Weighted clusters for the spin-1/2 ring-exchange model on a partly triangle-decorated Union Jack lattice, J = (0.3, 0.8, 1, 0.8), K = 1

Spins 1/2 sit on the infinite Union Jack lattice with an extra site joined to both ends of each bond of one kind. Its 2D cell has six sites (A, B, C1 to C4), and A(1,0) is A shifted by (1,0) cells. Each cell's 14 bonds form four symmetry classes:
class 1, J₁ = 0.3: A–A(1,0), A–A(0,1) (original bonds, making a connected net)
class 2, J₂ = 0.8: A–B, A–B(1,0), A–B(0,−1), A–B(1,−1) (original bonds, making a connected net)
class 3, J₃ = 1: A–C1, A–C2, A–C3, A–C4(1,−1) (making four-arm stars)
class 4, J₄ = 0.8: B–C1, B–C2(0,1), B–C3(−1,0), B–C4 (making four-arm stars)
H = Σ J Sᵢ·Sⱼ + K Σ R counts each bond once, with K = 1 and ħ = 1. Each cell has a term R on the ring A–A(0,1)–A(1,1)–A(1,0). It is the cyclic permutation of the four spins plus its inverse. Bound the ground-state energy per site, e.

Bounds are rounded outwards (lower ones down, upper ones up). Unless stated otherwise, gaps and percentages come from the printed numbers.

Let c₁, c₂, c₃, c₄ be the means of ⟨S·S⟩ over each class and r that of ⟨R⟩ over the rings. Then e = 0.1 c₁ + (8/15)c₂ + (2/3)c₃ + (8/15)c₄ + (1/6)r. One bond has S·S = −3/4, 1/4 at total spin 0, 1, with levels −0.225, 0.075 in class 1; −0.6, 0.2 in classes 2 and 4; −0.75, 0.25 in class 3. R lies between −2 and 2. Term by term, e ≥ −(1/3) × 0.225 − (4/3) × 0.6 − (2/3) × 0.75 − (1/6) × 2 > −1.7084.

Any state bounds e from above. These repeat a unit along the given cell vectors, perhaps with commuting or disjoint gates on top, so that interval arithmetic can evaluate them on the infinite lattice.
optimized unit | repeated by | e ≤
24 unentangled spins | (2,0) (0,2) | −0.2968
one 16-site, one 5-site and three 1-site clusters | (2,0) (0,2) | −0.3793
one 16-site, one 5-site and three 1-site clusters joined by three 4-site gates | (2,0) (0,2) | −0.4041

For Anderson's cluster bound, spread one cell's total couplings, 0.6 for c₁, 3.2 for c₂, 4 for c₃, 3.2 for c₄ and 1 for r, over the matching terms in a cluster, to make an operator W. Averaged over its symmetry copies, ⟨W⟩ = 6e in the ground state, so e ≥ λ/6 for its lowest eigenvalue λ. The weights can be tuned, and other terms added with weights that cancel over equivalent places, since neither changes that average. These are five of 38 clusters tried with tuned weights, each the best trade-off of bound and simplicity in its size range, except IV, picked as a weaker contrast:
I, B with seven of its eight neighbours: B, C1, A, A(−1,0), A(0,1), A(−1,1), C2(0,1), C3(−1,0)
II, B with its eight neighbours and one further site: B, C1, A, A(−1,0), A(0,1), A(−1,1), C4, C2(0,1), C3(−1,0), C1(−1,1)
III, B with its eight neighbours and four further sites: B, A, A(−1,0), A(0,1), A(−1,1), C1, C4, C2(0,1), C3(−1,0), C2(−1,0), C3(0,1), C1(−1,1), C4(1,−1)
IV, a class-3 bond with nine of its eleven neighbours and two further sites: A, C1, B, C4(1,−1), B(1,−1), A(−1,0), A(0,1), B(1,0), B(0,−1), A(1,0), A(0,−1), A(−1,1), A(1,−1)
V, a class-4 bond with its seven neighbours and five further sites: B, C1, A, C4, A(−1,1), A(−1,0), A(0,1), C1(−1,1), C2(0,1), C3(−1,0), B(1,0), B(0,−1), C2, C3

The table has certified lower bounds on e, with the number of free weights in brackets. The gap is from a row's best bound to the best trial state's energy, relative to 0.4458, that state's depth below the infinite-temperature energy 1/24.
cluster | sites | bonds by class | equal weights | tuned weights | added pair terms | added four-site terms | gap | seconds
I | 8 | 4+4+3+3 | −0.7437 | −0.6906 (5) | −0.6797 (9) | −0.6652 (61) | 59% | 0.2
II | 10 | 4+4+5+4 | −0.6596 | −0.6492 (8) | −0.6476 (16) | −0.6457 (160) | 54% | 0.9
III | 13 | 4+4+8+4 | −0.6611 | −0.6362 (1) | none free | none free | 52% | 0.5
IV | 13 | 8+14+2+2 | −0.8483 | −0.6734 (5) | −0.6713 (10) | not run | 60% | 0.9
V | 14 | 4+8+7+6 | −0.7045 | −0.6350 (12) | −0.6316 (28) | not run | 51% | 5
On V, tuned weights close 23% of the gap from −0.7045 and added pair terms 1.1%. The 10 sites of II beat the 13 of IV by 0.0256.

Number the sites of V from 1 to 14. Each row's terms share its weight evenly.
for | terms | equal weight | mean in a ground state of that W | tuned weight
c₁ | 3–6, 3–7 | 0.3 | −0.311 | 0.57
c₁ | 5–6, 5–7 | 0.3 | −0.165 | 0.03
c₂ | 1–3 | 0.4 | 0.034 | 0.71
c₂ | 1–5 | 0.4 | 0.087 | 0.68
c₂ | 1–6, 1–7 | 0.8 | 0.087 | 1.4
c₂ | 3–11, 3–12 | 0.8 | 0.032 | 0.45
c₂ | 6–12, 7–11 | 0.8 | −0.111 | −0.04
c₃ | 2–3 | 4/7 | −0.138 | 0.84
c₃ | 3–13, 3–14 | 8/7 | −0.047 | 1.09
c₃ | 4–5 | 4/7 | −0.240 | 0.65
c₃ | 5–8 | 4/7 | −0.356 | 0.26
c₃ | 6–10, 7–9 | 8/7 | −0.253 | 1.16
c₄ | 1–2 | 8/15 | −0.387 | 0.78
c₄ | 1–4 | 8/15 | −0.346 | 0.75
c₄ | 1–9, 1–10 | 16/15 | −0.351 | 1.5
c₄ | 11–14, 12–13 | 16/15 | −0.724 | 0.17
r | 6–5–7–3 | 1 | −1.839 | 1
Equal weights let c₃ be −0.356 on 5–8 but −0.047 on the equivalent 3–13. Tuning gives these two terms the weights 0.26 and 0.55, and both means become −0.199 in a mixture of the tuned W's lowest states. For total Sᶻ = 1, 2, 3, 4, 5, W's lowest levels are −3.8117, −3.8117, −3.8117, −3.6323, −3.2092, and no other sector goes below the least of them. With these rounded weights, interval Cholesky factorization proves W ≥ −3.8118, so e ≥ −0.6353. The table's −0.6350 comes from a separate certificate, with the weights tuned to seven decimals.

That optimum still tells apart operators that the lattice makes equivalent. Added terms equalize the sets (a), (b) and (c) in turn, each the best of up to four tried, using six of the 16 further free weights.
set | added terms | mean just before its turn | weight
(a) | S·S on 2–6, 2–7 | −0.083 | 0.1
(a) | S·S on 3–9, 3–10 | −0.085 | 0.21
(a) | S·S on 4–6, 4–7 | −0.078 | 0.12
(a) | S·S on 5–9, 5–10 | −0.095 | −0.03
(a) | S·S on 6–13, 7–14 | −0.138 | −0.4
(b) | S·S on 6–8, 7–8 | −0.166 | −0.08
(b) | S·S on 6–14, 7–13 | −0.115 | 0.08
(c) | S·S on 3–5 | 0.226 | −0.56
(c) | S·S on 6–7 | 0.238 | 0.56
The 17 earlier weights are now 0.62, −0.02, 0.82, 0.61, 1.49, 0.48, −0.2, 0.88, 1.21, 0.65, 0.28, 0.98, 0.8, 0.76, 1.49, 0.15, 1. With this rounding, W ≥ −3.7930, so e ≥ −0.6322, a gain of 0.0031. With unrounded weights, the three steps bring 64%, 14% and 22% of the gain. The table's −0.6316 comes from a separate certificate, with all 28 free weights tuned to seven decimals.

The best lower bound is the table's entry for V with added pair terms, whose certificate isn't printed. So −0.6316 ≤ e ≤ −0.4041, which is 0.1073 to 0.3348 below the unentangled state's −0.2968.
uncertified mean | optimum of cluster V | best trial state | difference × coefficient in e
c₁ | −0.2400 | −0.0467 | 0.0193
c₂ | 0.0428 | −0.0057 | −0.0259
c₃ | −0.1956 | −0.1878 | 0.0052
c₄ | −0.3484 | −0.2883 | 0.0321
r | −1.8851 | −0.7049 | 0.1967
The last column adds up to 0.2274, which differs from cluster V's gap of 0.2275 owing to rounding.

Retuning cluster III, without added terms, at other values of K gives these bounds, beside some of its uncertified means:
K | e ≥ | r
0.25 | −0.4551 | −0.68
0.5 | −0.4969 | −1.29
0.75 | −0.5595 | −1.79
1.25 | −0.7152 | −1.92
1.5 | −0.7955 | −1.94
2 | −0.9582 | −1.96
Used as a trial state at another K, the original ground state has energy e + ((1/6)r)(K − 1), which can't be below that row's bound. Since e ≤ −0.4041, K = 0.25 gives r ≤ (−0.4551 + 0.4041)/(−0.125) ≤ 0.408.